What does it cost to align the spins of Te³²⁺?

Te³²⁺ (calcium-like tellurium) has 20 electrons and a fixed nucleus, with H = Σᵢ(−½∇ᵢ² − 52/rᵢ) + W (continuum, nonrelativistic, atomic units), where W sums 1/rᵢⱼ over 190 pairs. Bound the lowest energy E(S) at total spin S = 0, 2, 3, 4, 5, 6, 8, 9 and 10, and compare it with the ground state's, E₀.

Bounds, including those on the percentage cost of full polarization, are rounded outwards (lower ones down, upper ones up). Gaps and percentages come from the printed numbers.

The Hartree–Fock determinant [Ar] 3d² ³F gives E₀ ≤ −5879. A multiplet of spin S or more has a component with 10 + S electrons up and 10 − S down, which fill levels separately. Without W, shell n holds n² of each at −1352/n²:

S | up, by shell | down, by shell | Σ 1/(2n²) | E(S) ≥
0 | 1 + 4 + 5 | 1 + 4 + 5 | 23/9 | −6911
2 | 1 + 4 + 7 | 1 + 4 + 3 | 23/9 | −6911
3 | 1 + 4 + 8 | 1 + 4 + 2 | 23/9 | −6911
4 | 1 + 4 + 9 | 1 + 4 + 1 | 23/9 | −6911
5 | 1 + 4 + 9 + 1 | 1 + 4 | 81/32 | −6845
6 | 1 + 4 + 9 + 2 | 1 + 3 | 39/16 | −6591
8 | 1 + 4 + 9 + 4 | 1 + 1 | 9/4 | −6084
9 | 1 + 4 + 9 + 5 | 1 | 69/32 | −5831
10 | 1 + 4 + 9 + 6 | 0 | 27/16 | −4563

This already excludes S ≥ 9 for the ground state. Smearing the 20 electrons to Gaussians of width s lowers their repulsion, and their difference from a screening charge (charges q shaped like exp(−r²/a²)) has a positive Coulomb energy. Dropping that square gives Onsager's inequality W ≥ Σᵢu(rᵢ) − D, with u(r) = maxₛ[Σq erf(r/√(a² + s²))/r − 1/(√(2π)s)] and D = ΣΣqq′/√(π(a² + a′²)). That leaves independent electrons, whose lowest levels we add up. In −½∇² − 52/r + u with no condition on the spin, (q, a) = (1.9, 0.03), (6.7, 0.088), (11.3, 0.26) gives D ≤ 1005.74 and, per electron, the lower bounds 1s² −1193.65, 2s² −230.65, 2p⁶ −221.78, 3s² −83.97, 3p⁶ −80.43, 3d² −74.34, so E₀ ≥ −4978.48 − 1005.74 ≥ −5985.

Refitting the screening for each S, and taking a determinant of that spin, brackets each excitation energy:

S | determinant | E(S) ≤ | E(S) ≥ | E(S) − E₀
0 | [Ar] 3d² | −5878 | −5985 | 0 to 107
2 | [Ne] 3s² 3p⁵ 3d³ | −5873 | −5979 | 0 to 112
3 | [Ne] 3s² 3p⁴ 3d⁴ | −5868 | −5972 | 0 to 117
4 | [Ne] 3s² 3p³ 3d⁵ | −5863 | −5966 | 0 to 122
5 | [Ne] 3s 3p³ 3d⁵ 4s | −5824 | −5925 | 0 to 161
6 | 1s² 2s² 2p⁵ 3s 3p³ 3d⁵ 4s 4p | −5648 | −5742 | 137 to 337
8 | 1s² 2s² 2p³ 3s 3p³ 3d⁵ 4s 4p³ | −5284 | −5362 | 517 to 701
9 | 1s² 2s 2p³ 3s 3p³ 3d⁵ 4s 4p³ 4d | −5087 | −5157 | 722 to 898
10 | 1s 2s 2p³ 3s 3p³ 3d⁵ 4s 4p³ 4d² | −3913 | −3963 | 1916 to 2072

Here are the certificates for four of these rows. For S = 5, (q, a) = (1.6, 0.028), (5.7, 0.082), (8.1, 0.19), (4.6, 0.38) and D ≤ 998.05 (the unrounded sum of self-energies near 36.5, 158, 138, 22.2 and cross terms near 119, 76.1, 21.8, 252, 76.1, 99.0). For S = 6, (q, a) = (1.7, 0.029), (5, 0.082), (8.8, 0.2), (4.4, 0.44) and D ≤ 921.91 (the unrounded sum of self-energies near 39.8, 122, 154, 17.6 and cross terms near 110, 83.5, 19.1, 230, 55.5, 90.4). For S = 9, (q, a) = (1.6, 0.029), (3.1, 0.077), (8.3, 0.2), (7, 0.48) and D ≤ 743.52 (the unrounded sum of self-energies near 35.2, 49.8, 137, 40.7 and cross terms near 68.0, 74.1, 26.3, 135, 50.4, 126). For S = 10, (q, a) = (1, 0.038), (3, 0.088), (8, 0.2), (7.9, 0.48) and D ≤ 644.89 (the unrounded sum of self-energies near 10.5, 40.8, 128, 51.9 and cross terms near 35.3, 44.3, 18.5, 124, 54.8, 137). Lower bounds on the filled levels:

subshell | S = 5 | S = 6 | S = 9 | S = 10
1s | 1↑ 1↓ −1195.23 | 1↑ 1↓ −1202.91 | 1↑ 1↓ −1224.80 | 1↑ −1246.79
2s | 1↑ 1↓ −230.77 | 1↑ 1↓ −235.59 | 1↑ −248.29 | 1↑ −255.66
2p | 3↑ 3↓ −222.03 | 3↑ 2↓ −227.44 | 3↑ −241.86 | 3↑ −250.86
3s | 1↑ −84.30 | 1↑ −86.23 | 1↑ −91.00 | 1↑ −93.49
3p | 3↑ −80.76 | 3↑ −82.85 | 3↑ −88.13 | 3↑ −90.97
3d | 5↑ −74.53 | 5↑ −76.94 | 5↑ −83.13 | 5↑ −86.04
4s | 1↑ −42.82 | 1↑ −43.60 | 1↑ −45.22 | 1↑ −46.17
4p | empty | 1↑ −42.13 | 3↑ −43.90 | 3↑ −44.95
4d | empty | empty | 1↑ −41.63 | 2↑ −42.67

So E(5) ≥ −4926.23 − 998.05 ≥ −5925, E(6) ≥ −4819.41 − 921.91 ≥ −5742, E(9) ≥ −4413.06 − 743.52 ≥ −5157 and E(10) ≥ −3317.99 − 644.89 ≥ −3963. As −5742 > −5879, every ground state of Te³²⁺ has S ≤ 5. S = 5 is not excluded: its determinant is 55 above the best one, but its gap is 101. Between neighbouring rows the bounds prove E(5) < E(6), E(6) < E(8), E(8) < E(9) and E(9) < E(10).

Each gap, split by evaluating the steps in the determinant, against its exchange energy X (uncertified):

S | gap | smearing loss | dropped square | the rest | X | gap/X
0 | 107 | 48 | 57 | 2 | 117 | 0.91
2 | 106 | 47 | 56 | 3 | 118 | 0.90
3 | 104 | 46.5 | 56.5 | 1.0 | 119 | 0.87
4 | 103 | 46 | 56 | 1 | 121 | 0.85
5 | 101 | 44 | 54 | 3 | 120 | 0.84
6 | 94 | 41 | 51 | 2 | 115 | 0.82
8 | 78 | 34 | 43 | 1 | 107 | 0.73
9 | 70 | 30 | 38 | 2 | 106 | 0.66
10 | 50 | 19 | 30 | 1 | 93.6 | 0.53

From S = 0 to 10 the antiparallel pairs, which no Fermi hole keeps apart, go from 100 to 0, and the smearing loss from 41% to 20% of X. Full polarization costs between 32.5% and 34.7% of the total binding energy.